Temple's bound with a proved gap for a 15-site piece of the square lattice in the Hubbard model

The sites, with one orbital each, lie on a square grid:

         1   2
             3
     4   5   6   7
 8   9      10  11
12  13  14  15

The 17 nearest-neighbour bonds are 1–2–3, 4–5–6–7, 8–9, 10–11, 12–13–14–15, 3–6, 4–9, 6–10, 7–11, 8–12, 9–13 and 10–15. The Hamiltonian is H = −t Σ hᵢⱼ + U Σ nᵢ↑nᵢ↓, where hᵢⱼ = Σσ (c†ᵢσ cⱼσ + h.c.) hops along a bond. Here t = 1 and U = 2, so energies are in units of t.

With three electrons and total spin 1/2, this finite lattice model has 1,120 multiplets, with energies E₀ ≤ E₁ ≤ …. We bound E₀ from both sides, using only products of the Hamiltonian with vectors.

Bounds are rounded outwards: lower ones (including Temple's ρ) down, and upper ones (the mean energies) up. Differences and percentages come from the printed numbers.

Temple's inequality says that a state with mean energy m and variance σ² gives E₀ ≥ m − σ²/(ρ − m), provided that m < ρ ≤ E₁. It follows from ⟨(H − E₀)(H − ρ)⟩ ≥ 0. A Ritz value for E₁ is an upper bound, so it can't serve as ρ. But the repulsion is positive, so no level Eⱼ falls as U grows, and at U = 0 all are known. The one-electron levels are ±2.5063, ±2.2361, ±1.5682, ±1.3569, ±1, ±0.5491, ±0.3415 and 0. Listing their occupations from the lowest up, the free doublets begin:

level | occupations | energy
E₀ | 21 | −7.2487
E₁ | 12 | −6.9785
E₂ | 201 | −6.5808
E₃ | 2001 | −6.3695
E₄–E₅ | 111 | −6.3106

The free E₁ gives ρ = −6.979, but at U = 2 the best trial state has m = −6.981985, which leaves little room. So start from E₂ ≥ −6.581 and raise U in steps, with the start and the steps planned from the numerical low spectrum up to the final U. Eⱼ ≥ x means that at most j levels lie below x, so finding i of them in a window under x leaves at most j − i below the window, there and at all larger U. Residuals verify each value to 10⁻⁴ (<0.01 s in all, without the planning).

U | known | eigenvalues found below that | conclusion
2 | E₂ ≥ −6.581 | −6.6864 | E₁ ≥ −6.687

So ρ = −6.687 is valid at U = 2. The trial states are Lanczos vectors grown from the free ground doublet, which has Σ⟨nᵢ↑nᵢ↓⟩ = 0.000008 + 0.0003 + 0.0049 + 0.0031 + 0.0059 + 0.0749 + 0.0129 + 0.0037 + 0.0139 + 0.0324 + 0.0091 + 0.0036 + 0.0134 + 0.0025 + 0.0029 ≈ 0.1835, and so m ≈ −7.2487 + 2×0.1835. The tridiagonal matrix begins with −6.88, 0.39, −0.85, −1.68, −1.72 on its diagonal and 0.77, 2.59, 2.34, 2.09 beside it. Lehmann's bound is Temple's for the vector of the same Krylov space that makes it highest. Widths are shares of the 0.101 that m gains in all.

Lanczos steps | m ≥ E₀ | σ² | ρ − m | Temple | width | Lehmann | width
0 | −6.881 | 0.599 | 0.194 | −10.0 | 3088% | −10.0 | 3088%
1 | −6.963 | 0.0735 | 0.276 | −7.23 | 264% | −7.21 | 245%
2 | −6.977 | 0.0146 | 0.290 | −7.028 | 50% | −7.019 | 42%
3 | −6.9807 | 0.00351 | 0.2937 | −6.993 | 12% | −6.9898 | 9.0%
4 | −6.9815 | 0.00127 | 0.2945 | −6.9859 | 4.4% | −6.9844 | 2.9%
6 | −6.98192 | 0.000187 | 0.29492 | −6.98256 | 0.63% | −6.98230 | 0.38%
8 | −6.981975 | 0.0000396 | 0.294975 | −6.98211 | 0.13% | −6.982043 | 0.067%
10 | −6.981985 | 0.0000062 | 0.294985 | −6.982007 | 0.022% | −6.981998 | 0.013%

Taking E₀ ≈ −6.981985, after one step the upper bound is off by 0.019 and Temple's by 0.25. The inequality allows the admixed states to sit at ρ, 0.295 above E₀, while their typical excitation energy σ²/(m − E₀) is 0.0735/0.019 ≈ 3.9. Temple's last bound is −6.982007, and Lehmann's best gives −6.981998 ≤ E₀ ≤ −6.981985. This doublet is nondegenerate, with the next at least 0.294985 higher.